The mean square charge of N in SiN⁺ from energy bounds alone

SiN⁺ has a bond of 1.56 Å, with z pointing from Si to N. Ĥ is the Coulomb Hamiltonian of 8 electrons (12 more are frozen) in 8 orbitals: 5σ² 6σ² 2π⁴ of Hartree–Fock (RHF) in cc-pVTZ, and the 4 virtual combinations closest to the STO-3G space. Its rounded integrals define a finite-basis problem, not the continuum one. Energies are in mEh, with totals counted from E(RHF) = −342.864 Eh. The Fock levels are 5σ −1358 (77% on N), 6σ −787 (78% on Si), 2π −738 (82% on N), 7σ −316 (63% on N), 3π −116 (82% on Si) and 8σ 308 (62% on Si). Percentages are uncertified weights of orbitals on atoms and, below, of vectors in excitations i → a of the RHF determinant (only the largest are listed).

ψ is the lowest of 492 ¹A₁ states (in C₂v), and A is the mean square charge of N, (n − 5)², where n counts the electrons in its valence atomic orbitals. Operators are projected on these states. Atomic orbitals are the valence STO-3G functions, projected on the active orbitals and Löwdin-orthogonalized. Enclose ⟨A⟩ in ψ from the concavity of the lowest energy of Ĥ + λA, using a sharp floor under the second level and these trial states, found anew at each λ in fixed orbitals: configuration interaction truncated by excitation rank. Bounds are rounded outwards. Widths are taken from the printed bounds; other table entries, intermediate steps and diagnostics use unrounded values.

As exceptions, the worked example's bounds on ⟨A⟩, its δ, each λ* and ratios quoted in the text come from the printed numbers. The Ritz bound U is rounded up, and Temple's L down.

The RHF value is 1.14. A's spectrum lies between A₋ = 0 and A₊ = 25. With ψ as a trial state, the lowest ¹A₁ level of Ĥ + λ(A − 1.14) obeys E₀(λ) ≤ E₀(0) + λ(⟨A⟩ − 1.14). So ⟨A⟩ is enclosed by a Ritz bound U ≥ E₀(0) and Temple's L = E − σ²/(β − E) ≤ E₀(±λ), where E and σ are a trial state's mean energy and spread. β is the second level (at λ = 0, 91% 2π² → 7σ²) rounded down, and is proved by an untimed Cholesky factorization after lifting the lowest state. λ is in mEh.

CISDTQ5 (441 functions) has U = −151.47. At λ = 50, L = −175.556 − 35.672²/(−77 + 175.556) ≈ −188.47, so ⟨A⟩ ≥ 1.14 + (−188.47 + 151.47)/50 ≈ 0.40. At λ = −50, L = −130.586 − 17.243²/(−17 + 130.586) ≈ −133.21, so ⟨A⟩ ≤ 1.14 + (−151.47 + 133.21)/50 ≈ 0.78.
λ | E | σ | β | L | ⟨A⟩
−200 | −104.13 | 4.10 | 56 | −104.24 | ≤ 0.91
−100 | −114.05 | 10.6 | 10 | −114.97 | ≤ 0.78
−50 | −130.59 | 17.2 | −17 | −133.21 | ≤ 0.78
−20 | −142.68 | 22.1 | −34 | −147.20 | ≤ 0.93
−10 | −147.01 | 23.9 | −40 | −152.36 | ≤ 1.23
0 | −151.48 | 25.7 | −46 | −157.76 | –
10 | −156.06 | 27.6 | −52 | −163.40 | ≥ −0.06
20 | −160.77 | 29.6 | −58 | −169.28 | ≥ 0.24
50 | −175.56 | 35.7 | −77 | −188.47 | ≥ 0.40
100 | −202.10 | 46.8 | −109 | −225.62 | ≥ 0.39
200 | −260.77 | 71.9 | −176 | −321.79 | ≥ 0.28

Summed over excited states, the uncertified curvature −E₀″(0) is χ = 2×0.128²/532 (31% 2π → 3π) + 2×0.234²/938 (43% 6σ² 2π² → 7σ² 3π²) + 2×0.188²/1268 (16% 5σ 2π → 7σ 3π) + 2×0.239²/1614 (15% 5σ 6σ 2π² → 7σ² 3π²) + … ≈ 0.00129. If the uncertainty δ = U − L(0) = 6.29 and χ stayed constant, ±λ would give a width of 2δ/λ + χλ, which is least, 0.25, at λ* = √(12.58/0.00129) ≈ 99. At the two best λ, though, E − L is 13 and 2.6. Of the actual 0.38, rounding aside, about 80% comes from the errors of L, 17% from curvature and the rest from the error of U.

For each trial space, trying round λ in a range set by λ*, the excitation gap and A's spread, and with the width in units of 0.455, the distance from RHF's 1.139 to the uncertified true 0.684:
trial | dimension | ms each | δ | λ* | best λ tried | lower | upper | width
RHF | 1 | <0.1 | no bound, as E > β | – | – | – | – | –
CISD | 51 | 0.4 | 430 | 820 | 100, −200 | A₋ | 2 | 4.4
CISDT | 159 | 1 | 220 | 580 | 100, −200 | A₋ | 1.1 | 2.4
CISDTQ | 333 | 5 | 34 | 230 | ±100 | A₋ | 0.9 | 2.0
CISDTQ5 | 441 | 9 | 6.3 | 99 | ±50 | 0.40 | 0.78 | 0.84
CISDTQ56 | 485 | 12 | 0.47 | 27 | ±20 | 0.633 | 0.712 | 0.17

From CISDTQ5 to CISDTQ56, δ shrinks 13-fold and the width 4.8-fold. The RHF value, 1.1388, is first excluded by CISDT, and CISDTQ56 proves that correlation in this space lowers ⟨A⟩ by 0.426 to 0.506.

Varying Si–N, with new orbitals, CISDTQ56 gives:
Si–N | RHF value | β − U | δ | λ | lower | upper
1.40 Å | 1.32 | 178 | 0.27 | ±20 | 0.739 | 0.800
1.56 Å | 1.14 | 106 | 0.47 | ±20 | 0.633 | 0.712
1.80 Å | 0.92 | 31 | 1.4 | ±50 | 0.45 | 0.59
2.10 Å | 0.77 | 7 | 0.62 | ±50 | 0.345 | 0.409
2.50 Å | 0.7 | 8 | 0.84 | ±50 | 0.197 | 0.269

So ⟨A⟩ falls at each step from 1.40 Å to 2.50 Å.